Borromean windows of AABC and its parts, in hollow wells

Particles move in the three-dimensional continuum at zero total momentum, with H = Σkᵢpᵢ² + gΣxᵢⱼ v(rᵢⱼ), p = −i∇ and v(r) = −r exp(−r). Here k = ħ²/2m is 1/5 for A, 1 for B and 1/5 for C, and x is 0.33 for AA, 1 for AB, 0.33 for AC and 1 for BC. Like particles are bosons. For AAB, AAC, ABC and AABC, numbered as written, bound the critical g above which H has negative spectrum. Which can be bound while none of their parts is?

Bounds are rounded outwards (lower ones down, upper ones up), which can only narrow a proved window. The table's ratios come from the printed bounds, and are also rounded outwards.

Counting nodes at zero energy shows that p² + gv first binds at g₀ ∈ [0.67668, 0.67669]. So a pair binds at g₀(kᵢ + kⱼ)/x, which is in [0.8202, 0.8203] for AA, [0.8120, 0.8121] for AB, [0.8202, 0.8203] for AC and [0.8120, 0.8121] for BC.
If the kinetic energy T is at least Σaᵢⱼpᵢⱼ², with each pᵢⱼ conjugate to rᵢⱼ, then H ≥ 0 for g ≤ g₀ min(a/x). The naive shares (kᵢ + kⱼ)/(number of bodies − 1) drop each pair's overall motion, and Hall and Post's (kᵢ + kⱼ)(mᵢ + mⱼ)/Σm do not. Better still, take a simplex with squared edges Dᵢⱼ, put (Dⱼₗ − Dᵢₗ)/2Dᵢⱼ of each spectator's pₗ into pᵢⱼ, match T whenever pᵢ = −pⱼ and the rest vanish, and tune D until a is nearly proportional to x. Shares and their equations are exact rationals, used unrounded, and decimals of a/x are rounded down. In the other direction, a trial state has negative energy above g = ⟨T⟩/⟨−Σxv⟩.

AAB. For AA and AB, the naive a/x = (20/33, 3/5) gives 0.4060, and Hall and Post's (1.101, 0.6545) gives 0.4428. Edges D₁₂ = 8 and D₁₃ = 13 give p₁₂ = (p₁ − p₂)/2 and p₁₃ = (p₁ − p₃)/2 + (5/26)p₂. Matching needs
a₁₂ + (32/169) a₁₃ = 2/5
(1/4) a₁₂ + (250/169) a₁₃ = 6/5
so T = (14/55) p₁₂² + (169/220) (p₁₃² + p₂₃²). Now a/x ≥ (0.7713, 0.7681), and nothing binds up to 0.5197. A Gaussian with ⟨r²⟩ ≈ (23.4, 35.3) has ⟨T⟩ ≤ 0.1225 and ⟨Σxv⟩ ≤ −0.1589, so its energy is negative from g = 0.7710.

AAC. For AA and AC, the naive a/x = (20/33, 20/33) gives 0.4101, and Hall and Post's (0.8080, 0.8080) gives 0.5467. Edges D₁₂ = 1 and D₁₃ = 1 give p₁₂ = (p₁ − p₂)/2 and p₁₃ = (p₁ − p₃)/2. Matching needs
a₁₂ + (1/2) a₁₃ = 2/5
(1/4) a₁₂ + (5/4) a₁₃ = 2/5
so T = (4/15) p₁₂² + (4/15) (p₁₃² + p₂₃²). Now a/x ≥ (0.8080, 0.8080), and nothing binds up to 0.5467. A Gaussian with ⟨r²⟩ ≈ (32.5, 32.5) has ⟨T⟩ ≤ 0.05545 and ⟨Σxv⟩ ≤ −0.06883, so its energy is negative from g = 0.8057.

ABC. For AB, AC and BC, the naive a/x = (3/5, 20/33, 3/5) gives 0.4060, and Hall and Post's (0.6545, 1.101, 0.6545) gives 0.4428. Edges D₁₂ = 13, D₁₃ = 8 and D₂₃ = 13 give p₁₂ = (p₁ − p₂)/2 + (5/26)p₃, p₁₃ = (p₁ − p₃)/2 and p₂₃ = (p₂ − p₃)/2 − (5/26)p₁. Matching needs
a₁₂ + (1/4) a₁₃ + (81/169) a₂₃ = 6/5
(16/169) a₁₂ + a₁₃ + (16/169) a₂₃ = 2/5
(81/169) a₁₂ + (1/4) a₁₃ + a₂₃ = 6/5
so T = (169/220) p₁₂² + (14/55) p₁₃² + (169/220) p₂₃². Now a/x ≥ (0.7681, 0.7713, 0.7681), and nothing binds up to 0.5197. A Gaussian with ⟨r²⟩ ≈ (35.3, 23.4, 35.3) has ⟨T⟩ ≤ 0.1225 and ⟨Σxv⟩ ≤ −0.1589, so its energy is negative from g = 0.7710.

AABC. For AA, AB, AC and BC, the naive a/x = (0.4040, 2/5, 0.4040, 2/5) gives 0.2706, and Hall and Post's (25/33, 9/20, 25/33, 9/20) gives 0.3045. Edges D₁₂ = 7, D₁₃ = 11, D₁₄ = 7 and D₃₄ = 11 give p₁₂ = (p₁ − p₂)/2, p₁₃ = (p₁ − p₃)/2 + (2/11)(p₂ + p₄), p₁₄ = (p₁ − p₄)/2 and p₃₄ = (p₃ − p₄)/2 − (2/11)(p₁ + p₂). Matching needs
a₁₂ + (49/242) a₁₃ + (1/2) a₁₄ = 2/5
(1/4) a₁₂ + (709/484) a₁₃ + (1/4) a₁₄ + (225/484) a₃₄ = 6/5
(1/4) a₁₂ + (49/484) a₁₃ + (5/4) a₁₄ + (49/484) a₃₄ = 2/5
(225/242) a₁₃ + (1/2) a₁₄ + a₃₄ = 6/5
so T = (32/169) p₁₂² + (484/845) (p₁₃² + p₂₃²) + (32/169) (p₁₄² + p₂₄²) + (484/845) p₃₄². Now a/x ≥ (0.5737, 0.5727, 0.5737, 0.5727), and nothing binds up to 0.3875. A Gaussian with ⟨r²⟩ ≈ (25.2, 36.9, 25.2, 36.9) has ⟨T⟩ ≤ 0.1557 and ⟨Σxv⟩ ≤ −0.2709, so its energy is negative from g = 0.5748.

Sums of correlated Gaussians (their number and time in brackets) give upper bounds. The last column is the critical g relative to the g at which one of the cluster's pairs first binds, so it is at most 1.
cluster | critical g ≥ | ≤, small basis | ≤, large basis | ratio
AAB | 0.5197 | 0.6255 (8, 0.2 s) | 0.6225 (32, 1.2 s) | [0.639, 0.767]
AAC | 0.5467 | 0.6565 (8, 0.1 s) | 0.6528 (32, 1.4 s) | [0.666, 0.796]
ABC | 0.5197 | 0.6293 (8, 0.09 s) | 0.6225 (32, 0.8 s) | [0.639, 0.767]
AABC | 0.3875 | 0.4950 (10, 0.3 s) | 0.4919 (48, 6.2 s) | [0.477, 0.606]
AAB is bound with no bound part for 0.6225 < g ≤ 0.8120. AAC is bound with no bound part for 0.6528 < g ≤ 0.8202. ABC is bound with no bound part for 0.6225 < g ≤ 0.8120. AABC is bound with no bound part for 0.4919 < g ≤ 0.5197.